Adding strictly correlated electrons to 9 sites of a simple cubic lattice

A finite lattice model has any number of electrons, at most one per site. The sites are A (0,0,0), B (1,0,0), C (1,0,1), D (3,1,0), E (5,1,0), F (3,0,1), G (3,1,1), H (4,1,1), J (3,1,2). The Coulomb pair energy 36/r is rounded to w = 36, 25, 18, 16, 15, 13, 12, 11, 11, 10, 9, 8, 7 at squared distances r² = 1, 2, 4, 5, 6, 8, 9, 10, 11, 14, 17, 18, 26. For 0 ≤ x ≤ 1 the mean occupations are ρ = A 0.2, B x, C x, D 0.6, E 0.9, F 0.6, G 0.8, H 0.9, J 0.6. A plan is a mixture of configurations (lists of occupied sites) with these means, and V(x) is the least mean repulsion of any plan.

The pair energies are
   B  C  D  E  F  G  H  J
A 36 25 11  7 11 11  8 10
B    36 16  9 16 15 11 12
C       15  8 18 16 11 15
D          18 25 36 25 18
E             15 16 25 13
F                36 25 25
G                   36 36
H                      25

Lower bounds. For a potential u on the sites, let c be the least of repulsion minus summed u over the 512 configurations. Averaging over a plan gives V(x) ≥ c + Σ u_i ρ_i(x), a line of slope u_B + u_C. Each u below is optimal at the stated x, and a configuration that attains c is in brackets.
1. At x = 0, u = (37, 51, 53, 101, 72, 101, 135, 111, 95) has c = 190 − 456 = −266 (AEFGH) and Σuρ = 458.3 + 104x, so V ≥ 192.3 + 104x.
2. At x = 1, u = (98, 126, 118, 129, 89, 129, 160, 133, 119) has c = 391 − 853 = −462 (ABCDEGH) and Σuρ = 573.6 + 244x, so V ≥ 111.6 + 244x.
3. Lines 1 and 2 cross at x ≈ 0.58, where u = (62, 87, 89, 116, 81, 116, 149, 122, 107) has c = 268 − 619 = −351 (ACDEGH) and Σuρ = 517.7 + 176x, so V ≥ 166.7 + 176x.
4. Lines 1 and 3 cross at x ≈ 0.36, where u = (47, 64, 66, 113, 81, 113, 146, 122, 107) has c = 261 − 583 = −322 (ADEFHJ) and Σuρ = 508.7 + 130x, so V ≥ 186.7 + 130x.
5. Lines 2 and 3 cross at x ≈ 0.81, where u = (83, 110, 102, 128, 89, 128, 160, 133, 119) has c = 361 − 790 = −429 (ABDEFHJ) and Σuρ = 569.4 + 212x, so V ≥ 140.4 + 212x.
6. Lines 1 and 4 cross at x ≈ 0.22, where u = (47, 61, 63, 111, 79, 111, 145, 121, 105) has c = 261 − 574 = −313 (ADEFHJ) and Σuρ = 501.6 + 124x, so V ≥ 188.6 + 124x.
7. Lines 3 and 4 cross at x ≈ 0.43, where u = (62, 79, 81, 113, 81, 113, 146, 122, 107) has c = 268 − 605 = −337 (ACDEGH) and Σuρ = 511.7 + 160x, so V ≥ 174.7 + 160x.
8. Lines 3 and 5 cross at x ≈ 0.73, where u = (72, 97, 99, 126, 87, 126, 159, 131, 117) has c = 385 − 791 = −406 (ACDEGHJ) and Σuρ = 559.2 + 196x, so V ≥ 153.2 + 196x.
9. Lines 1 and 6 cross at x ≈ 0.19, where u = (40, 54, 56, 104, 72, 104, 138, 114, 98) has c = 216 − 494 = −278 (ADGHJ) and Σuρ = 469.4 + 110x, so V ≥ 191.4 + 110x.
10. Lines 4 and 6 cross at x ≈ 0.32, where u = (47, 63, 65, 113, 81, 113, 147, 123, 107) has c = 261 − 584 = −323 (ADEFHJ) and Σuρ = 510.4 + 128x, so V ≥ 187.4 + 128x.
11. Lines 3 and 8 cross at x ≈ 0.68, where u = (66, 91, 93, 120, 81, 120, 153, 125, 111) has c = 268 − 638 = −370 (ACDEGH) and Σuρ = 531.6 + 184x, so V ≥ 161.6 + 184x.
12. Lines 3 and 11 cross at x ≈ 0.64, where u = (63, 88, 90, 117, 81, 117, 150, 122, 108) has c = 268 − 623 = −355 (ACDEGH) and Σuρ = 520.5 + 178x, so V ≥ 165.5 + 178x.

Upper bounds. At both ends, and wherever the highest line changes, a plan attains it:
x = 0: 0.2 AEFGH + 0.2 DEFHJ + 0.2 DEGHJ + 0.2 EFGH + 0.1 DEGJ + 0.1 DGHJ costs 0.2·190 + 0.2·214 + 0.2·248 + 0.2·153 + 0.1·137 + 0.1·176 = 192.3.
Lines 1 and 9, x = 0.9/6 = 0.15: 0.2 AEFGH + 0.2 DEFHJ + 0.1 BEGHJ + 0.1 CDEGH + 0.1 DEFGJ + 0.1 DEGHJ + 0.1 DGHJ + 0.05 BEFGH + 0.05 CEFGH costs 0.2·190 + 0.2·214 + 0.1·198 + 0.1·206 + 0.1·238 + 0.1·248 + 0.1·176 + 0.05·204 + 0.05·206 = 207.9.
Lines 9 and 6, x = 2.8/14 = 0.2: 0.2 DEFHJ + 0.1 ADGHJ + 0.1 AEFGH + 0.1 BEFGH + 0.1 BEGHJ + 0.1 CDEGH + 0.1 CEFGH + 0.1 DEFGJ + 0.1 DEGHJ costs 0.2·214 + 0.1·216 + 0.1·190 + 0.1·204 + 0.1·198 + 0.1·206 + 0.1·206 + 0.1·238 + 0.1·248 = 213.4.
Lines 6 and 10, x = 1.2/4 = 0.3: 0.2 CEFGH + 0.1 ADEFHJ + 0.1 ADEGHJ + 0.1 BDGHJ + 0.1 BEFGH + 0.1 BEGHJ + 0.1 CDEGH + 0.1 DEFGJ + 0.1 DEFHJ costs 0.2·206 + 0.1·261 + 0.1·295 + 0.1·230 + 0.1·204 + 0.1·198 + 0.1·206 + 0.1·238 + 0.1·214 = 225.8.
Lines 10 and 4, x = 0.7/2 = 0.35: 0.25 CEFGH + 0.2 ADEFHJ + 0.1 BDEGHJ + 0.1 BDGHJ + 0.1 BEGHJ + 0.1 CDEGH + 0.1 DEFGJ + 0.05 BEFGH costs 0.25·206 + 0.2·261 + 0.1·311 + 0.1·230 + 0.1·198 + 0.1·206 + 0.1·238 + 0.05·204 = 232.2.
Lines 4 and 7, x = 12/30 = 0.4: 0.3 CEFGH + 0.2 ADEFHJ + 0.2 BDEGHJ + 0.1 BDGHJ + 0.1 BEFGH + 0.1 CDEGJ costs 0.3·206 + 0.2·261 + 0.2·311 + 0.1·230 + 0.1·204 + 0.1·191 = 238.7.
Lines 7 and 3, x = 8/16 = 0.5: 0.2 ACEFGH + 0.2 BDEFHJ + 0.2 BDEGHJ + 0.2 CEFGH + 0.1 BDGHJ + 0.1 CDEGJ costs 0.2·268 + 0.2·278 + 0.2·311 + 0.2·206 + 0.1·230 + 0.1·191 = 254.7.
Lines 3 and 12, x = 1.2/2 = 0.6: 0.2 ACEFGH + 0.2 BCEFGH + 0.2 BDEFHJ + 0.1 BDEGHJ + 0.1 BDGHJ + 0.1 CDEGHJ + 0.1 CDEGJ costs 0.2·268 + 0.2·293 + 0.2·278 + 0.1·311 + 0.1·230 + 0.1·313 + 0.1·191 = 272.3.
Lines 12 and 11, x = 3.9/6 = 0.65: 0.2 ACEFGH + 0.2 BCEFGH + 0.2 BDEFHJ + 0.15 CDEGHJ + 0.1 BCDEGJ + 0.1 BDGHJ + 0.05 BDEGHJ costs 0.2·268 + 0.2·293 + 0.2·278 + 0.15·313 + 0.1·279 + 0.1·230 + 0.05·311 = 281.2.
Lines 11 and 8, x = 8.4/12 = 0.7: 0.2 ACEFGH + 0.2 BCEFGH + 0.2 BDEFHJ + 0.1 BCDEGJ + 0.1 BCDGHJ + 0.1 BDEGHJ + 0.1 CDEGHJ costs 0.2·268 + 0.2·293 + 0.2·278 + 0.1·279 + 0.1·323 + 0.1·311 + 0.1·313 = 290.4.
Lines 8 and 5, x = 12.8/16 = 0.8: 0.4 BCEFGH + 0.2 ACDEGHJ + 0.2 BDEFHJ + 0.1 BCDEGJ + 0.1 BCDGHJ costs 0.4·293 + 0.2·385 + 0.2·278 + 0.1·279 + 0.1·323 = 310.
Lines 5 and 2, x = 28.8/32 = 0.9: 0.4 BCEFGH + 0.2 BCDEGHJ + 0.1 ABDEFHJ + 0.1 ACDEFHJ + 0.1 BCDEGJ + 0.1 BCDGHJ costs 0.4·293 + 0.2·412 + 0.1·361 + 0.1·353 + 0.1·279 + 0.1·323 = 331.2.
x = 1: 0.2 ABCEFGH + 0.2 BCDEFHJ + 0.2 BCDEGHJ + 0.2 BCEFGH + 0.1 BCDEGJ + 0.1 BCDGHJ costs 0.2·391 + 0.2·381 + 0.2·412 + 0.2·293 + 0.1·279 + 0.1·323 = 355.6.
Mixing neighbouring plans attains it in between, so V is exact throughout. Its greatest sag below its end-to-end chord is 19.25, and relative to that the largest gap was 83% with 2 lines, 19% with 3, 15% with 4, 5.8% with 5 to 7, 1.6% with 8 to 10 and 0.39% with 11.

At a kink two potentials are optimal, so their difference stops a combination of counts n from fluctuating:
x | slope | in every optimal plan
0.15 | 104 → 110 | n(ABCDFGHJ) = 4
0.2 | 110 → 124 | n(ABCDEFGHJ) = 5
0.3 | 124 → 128 | n(BCDEFGHJ) = 5
0.35 | 128 → 130 | n(BC) − n(GH) = −1
0.4 | 130 → 160 | n(ABC) = 1
0.5 | 160 → 176 | 8n(BC) + 3n(DFG) = 14
0.6 | 176 → 178 | n(ABCDFGJ) = 4
0.65 | 178 → 184 | n(ABCDFGHJ) = 5
0.7 | 184 → 196 | n(ABCDEFGHJ) = 6
0.8 | 196 → 212 | 13n(B) + 11n(A) + 3n(C) + 2n(DEFHJ) + n(G) = 23, and also n(AB) = 1
0.9 | 212 → 244 | 16n(BC) + 15n(A) + n(DF) = 33, and also n(ABC) = 2
For any bias b between 212 and 244, V(x) − bx is least at x = 0.9. Of the slope's overall rise of 140, the kinks where the total number is sharp carry 14 at x = 0.2 (five electrons) and 12 at x = 0.7 (six electrons).